Temple's inequality for a quadratic-plus-quartic potential on the half-line

(a) A particle on the half-line x > 0, with ψ(0) = 0, has H = −d²/dx² + V with V = x⁴/5 + x²/4 (ħ²/2m = 1). E₀ is its lowest energy. Enclose E₀ from the mean and variance of H in simple states, with a proved bound on the next level.
(b) As in (a), with V = x⁴/5 + 4x².

Bounds are rounded outwards (lower ones down, upper ones up), and energy variances are rounded up. Gaps and percentages come from the rounded numbers as printed.

(a) Writing ψ = xf(x) makes f a radial function in 3 dimensions, with ∇²f = f″ + 2f′/x and weight x².

Let E₁ be the next level. The harmonic potential V₀ = 16x²/9 has levels eₙ = (4/3)(4n + 3). Since
  V − V₀ + 3 = x⁴/5 − 55x²/36 + 3 = (1/5)(x² − 275/72)² + 427/5184 ≥ 0
min–max gives E₁ ≥ 28/3 − 3 = 19/3.

If E₁ ≥ ρ, then (H − E₀)(H − ρ) ≥ 0, so a state of mean energy η < ρ and variance σ² gives Temple's bounds η − σ²/(ρ − η) ≤ E₀ ≤ η. Take ρ = 19/3.

For f = φ = e^(−7x²/12), (H − 7/2)f = (x⁴/5 − 10x²/9)φ. Averaging over the normalized φ², ⟨xⁿ⁺²⟩/⟨xⁿ⟩ = 3(n + 3)/7, so ⟨x²⟩ = 9/7, ⟨x⁴⟩ = 135/49, ⟨x⁶⟩ = 405/49 and ⟨x⁸⟩ = 10935/343. Then
  (f, (H − 7/2)f) = ⟨x⁴/5 − 10x²/9⟩ = 27/49 − 10/7 = −43/49
  ‖(H − 7/2)f‖² = ⟨x⁸/25 − 4x⁶/9 + 100x⁴/81⟩ = 2187/1715 − 180/49 + 500/147 = 5161/5145
so η = 7/2 − 43/49 = 257/98 and σ² = 5161/5145 − (43/49)² < 0.234. Thus E₀ ≥ 257/98 − 0.234/(19/3 − 257/98) > 2.5593.

For f = (1 + x²/3)φ with φ = e^(−3x²/4), (H − 3)f = (x⁶/15 − 7x⁴/15 + x²/2 − 1/2)φ. Averaging over the normalized φ², ⟨xⁿ⁺²⟩/⟨xⁿ⟩ = (n + 3)/3, so ⟨x²⟩ = 1, ⟨x⁴⟩ = 5/3, ⟨x⁶⟩ = 35/9, ⟨x⁸⟩ = 35/3, ⟨x¹⁰⟩ = 385/9 and ⟨x¹²⟩ = 5005/27. Then
  ‖f‖² = ⟨x⁴/9 + 2x²/3 + 1⟩ = 5/27 + 2/3 + 1 = 50/27
  (f, (H − 3)f) = ⟨x⁸/45 − 4x⁶/45 − 3x⁴/10 + x²/3 − 1/2⟩ = 7/27 − 28/81 − 1/2 + 1/3 − 1/2 = −61/81
  ‖(H − 3)f‖² = ⟨x¹²/225 − 14x¹⁰/225 + 64x⁸/225 − 8x⁶/15 + 43x⁴/60 − x²/2 + 1/4⟩ = 1001/1215 − 1078/405 + 448/135 − 56/27 + 43/36 − 1/2 + 1/4 = 853/2430
so η = 3 + (−61/81)/(50/27) = 389/150 and σ² = (853/2430)/(50/27) − (61/150)² = 136/5625. Thus E₀ ≥ 389/150 − (136/5625)/(19/3 − 389/150) = 2561/990 > 2.5868.

So 2.5868 ≤ E₀ ≤ 2.5934, a gap of 0.25% of the zero-point energy. Numerically (uncertified) E₀ ≈ 2.59070. On the same scale the lower bounds 2.5593 and 2.5868 miss it by 1.2% and 0.15%, and the upper bounds 2.6225 and 2.5934 by 1.2% and 0.10%. Weinstein's η − σ, which is first order in σ, gives only E₀ ≥ 2.4378 for the last state.

(b) The harmonic potential V₀ = 81x²/16 has levels eₙ = (9/4)(4n + 3). Since
  V − V₀ + 3/2 = x⁴/5 − 17x²/16 + 3/2 = (1/5)(x² − 85/32)² + 91/1024 ≥ 0
min–max gives E₁ ≥ 63/4 − 3/2 = 57/4.

Take ρ = 57/4.

For f = φ = e^(−21x²/20), (H − 63/10)f = (x⁴/5 − 41x²/100)φ. Averaging over the normalized φ², ⟨xⁿ⁺²⟩/⟨xⁿ⟩ = 5(n + 3)/21, so ⟨x²⟩ = 5/7, ⟨x⁴⟩ = 125/147, ⟨x⁶⟩ = 625/441 and ⟨x⁸⟩ = 3125/1029. Then
  (f, (H − 63/10)f) = ⟨x⁴/5 − 41x²/100⟩ = 25/147 − 41/140 = −361/2940
  ‖(H − 63/10)f‖² = ⟨x⁸/25 − 41x⁶/250 + 1681x⁴/10000⟩ = 125/1029 − 205/882 + 1681/11760 = 7901/246960
so η = 63/10 − 361/2940 = 18161/2940 and σ² = 7901/246960 − (361/2940)² < 0.017. Thus E₀ ≥ 18161/2940 − 0.017/(57/4 − 18161/2940) > 6.17510.

So 6.17510 ≤ E₀ ≤ 6.17722, a gap of 0.034% of the zero-point energy. Numerically (uncertified) E₀ ≈ 6.176203. On the same scale the lower bound misses it by 0.018%, and the upper by 0.016%. Weinstein's η − σ, which is first order in σ, gives only E₀ ≥ 6.04682 for this state.